Twelve impenetrable particles of unequal masses

Point particles of masses 3, 3, 4, 3, 3, 3, 3, 3, 4, 4, 3 and 4 keep that order in a hard box of length 1. H = −Σ(1/mᵢ)∂ᵢ², and ψ vanishes at every contact, so this is a billiard in a 12-simplex. Bound its ground energy E, in units of π².

Bounds are rounded outwards (lower ones down, upper ones up). Percentages come from the printed bounds.

Equal masses m are free fermions with E = 650/m, and adding mass lowers E, so 325/2 ≤ E ≤ 650/3.

Let s₀, …, s₁₂ be the gaps. Their product φ is positive, and its local energy Hφ/φ, whose minimum is a lower bound (Barta), is 2/(3s₀s₁) + 2/(3s₁s₂) + 1/(2s₂s₃) + 2/(3s₃s₄) + 2/(3s₄s₅) + 2/(3s₅s₆) + 2/(3s₆s₇) + 2/(3s₇s₈) + 1/(2s₈s₉) + 1/(2s₉s₁₀) + 2/(3s₁₀s₁₁) + 1/(2s₁₁s₁₂). Apply AM–GM with the weights (8, 6, 5, 6, 6, 6, 6, 6, 5, 5, 6, 7)/72. The resulting monomial is least at s = (8, 14, 11, 11, 12, 12, 12, 12, 11, 10, 11, 13, 7)/144, so π²E ≥ 8×72³/(7⁷·8⁸·10¹⁰·11⁴⁴·12⁴⁸·13¹³·14¹⁴·18⁴²·20¹⁵·24⁸·28⁷)^(1/72), or E ≥ 120.8.

Dropping the kinetic energy of every (k + 1)-th particle turns it into a wall that may stand anywhere. A block between walls costs e/length², and by Hölder the blocks together cost at least (Σ∛e)³. Unequal blocks are triangles and tetrahedra, certified by finite elements. Their e and all cube roots are rounded down.

k | frozen particles | blocks' masses and e | cost
1 | 1, 3, 5, 7, 9, 11 | (3) 1/3; (3) 1/3; (3) 1/3; (3) 1/3; (4) 1/4; (4) 1/4 | (0.693 + 0.693 + 0.693 + 0.693 + 0.629 + 0.629)³ ≥ 65.45
1 | 2, 4, 6, 8, 10, 12 | (3) 1/3; (4) 1/4; (3) 1/3; (3) 1/3; (4) 1/4; (3) 1/3 | (0.693 + 0.629 + 0.693 + 0.693 + 0.629 + 0.693)³ ≥ 65.45
2 | 1, 4, 7, 10 | (3, 4) 1.450; (3, 3) 5/3; (3, 4) 1.450; (3, 4) 1.450 | (1.131 + 1.185 + 1.131 + 1.131)³ ≥ 95.94
2 | 2, 5, 8, 11 | (3) 1/3; (4, 3) 1.450; (3, 3) 5/3; (4, 4) 5/4; (4) 1/4 | (0.693 + 1.131 + 1.185 + 1.077 + 0.629)³ ≥ 104.8
2 | 3, 6, 9, 12 | (3, 3) 5/3; (3, 3) 5/3; (3, 3) 5/3; (4, 3) 1.450 | (1.185 + 1.185 + 1.185 + 1.131)³ ≥ 102.8
3 | 1, 5, 9 | (3, 4, 3) 4.304; (3, 3, 3) 14/3; (4, 3, 4) 3.835 | (1.626 + 1.671 + 1.565)³ ≥ 114.9
3 | 2, 6, 10 | (3) 1/3; (4, 3, 3) 4.237; (3, 3, 4) 4.237; (3, 4) 1.450 | (0.693 + 1.618 + 1.618 + 1.131)³ ≥ 129.5
3 | 3, 7, 11 | (3, 3) 5/3; (3, 3, 3) 14/3; (3, 4, 4) 3.888; (4) 1/4 | (1.185 + 1.671 + 1.572 + 0.629)³ ≥ 129.3
3 | 4, 8, 12 | (3, 3, 4) 4.237; (3, 3, 3) 14/3; (4, 4, 3) 3.888 | (1.618 + 1.671 + 1.572)³ ≥ 114.8

Each particle moves in k of its k + 1 rows, so E ≥ 65.45 + 65.45 ≥ 130.9, E ≥ (95.94 + 104.8 + 102.8)/2 ≥ 151.7 and E ≥ (114.9 + 129.5 + 129.3 + 114.8)/3 ≥ 162.8. From above, try Πsᵃ, with a power a for each gap.

gap | adjacent Σ1/m | a | Σ(1/m)/(2a − 1) | mean s
s₀ | 1/3 | 5/4 | 2/9 | 3.5/51 = 0.069
s₁ | 1/3 + 1/3 = 2/3 | 3/2 | 1/3 | 4/51 = 0.078
s₂ | 1/3 + 1/4 = 7/12 | 3/2 | 7/24 | 4/51 = 0.078
s₃ | 1/4 + 1/3 = 7/12 | 3/2 | 7/24 | 4/51 = 0.078
s₄ | 1/3 + 1/3 = 2/3 | 3/2 | 1/3 | 4/51 = 0.078
s₅ | 1/3 + 1/3 = 2/3 | 3/2 | 1/3 | 4/51 = 0.078
s₆ | 1/3 + 1/3 = 2/3 | 3/2 | 1/3 | 4/51 = 0.078
s₇ | 1/3 + 1/3 = 2/3 | 3/2 | 1/3 | 4/51 = 0.078
s₈ | 1/3 + 1/4 = 7/12 | 3/2 | 7/24 | 4/51 = 0.078
s₉ | 1/4 + 1/4 = 1/2 | 3/2 | 1/4 | 4/51 = 0.078
s₁₀ | 1/4 + 1/3 = 7/12 | 3/2 | 7/24 | 4/51 = 0.078
s₁₁ | 1/3 + 1/4 = 7/12 | 3/2 | 7/24 | 4/51 = 0.078
s₁₂ | 1/4 | 5/4 | 1/6 | 3.5/51 = 0.069

With Σ(2a + 1) = 51 and the fourth column's sum, Dirichlet's integral gives π²E ≤ 50×49×(271/72)/4. A polynomial factor improves on it:

degree | terms | E ≤ | excess over 162.8 | time
0 | 1 | 233.6 | 43% | 7 ms
1 | 13 | 231.4 | 42% | 9 ms
2 | 91 | 215.9 | 33% | 20 ms
3 | 455 | 211.8 | 30% | 0.8 s

So 162.8 ≤ E ≤ 211.8, where the lower bound is that of k = 3. The last trial state has the mean gaps (0.065, 0.081, 0.078, 0.079, 0.082, 0.082, 0.082, 0.082, 0.079, 0.075, 0.078, 0.077, 0.060).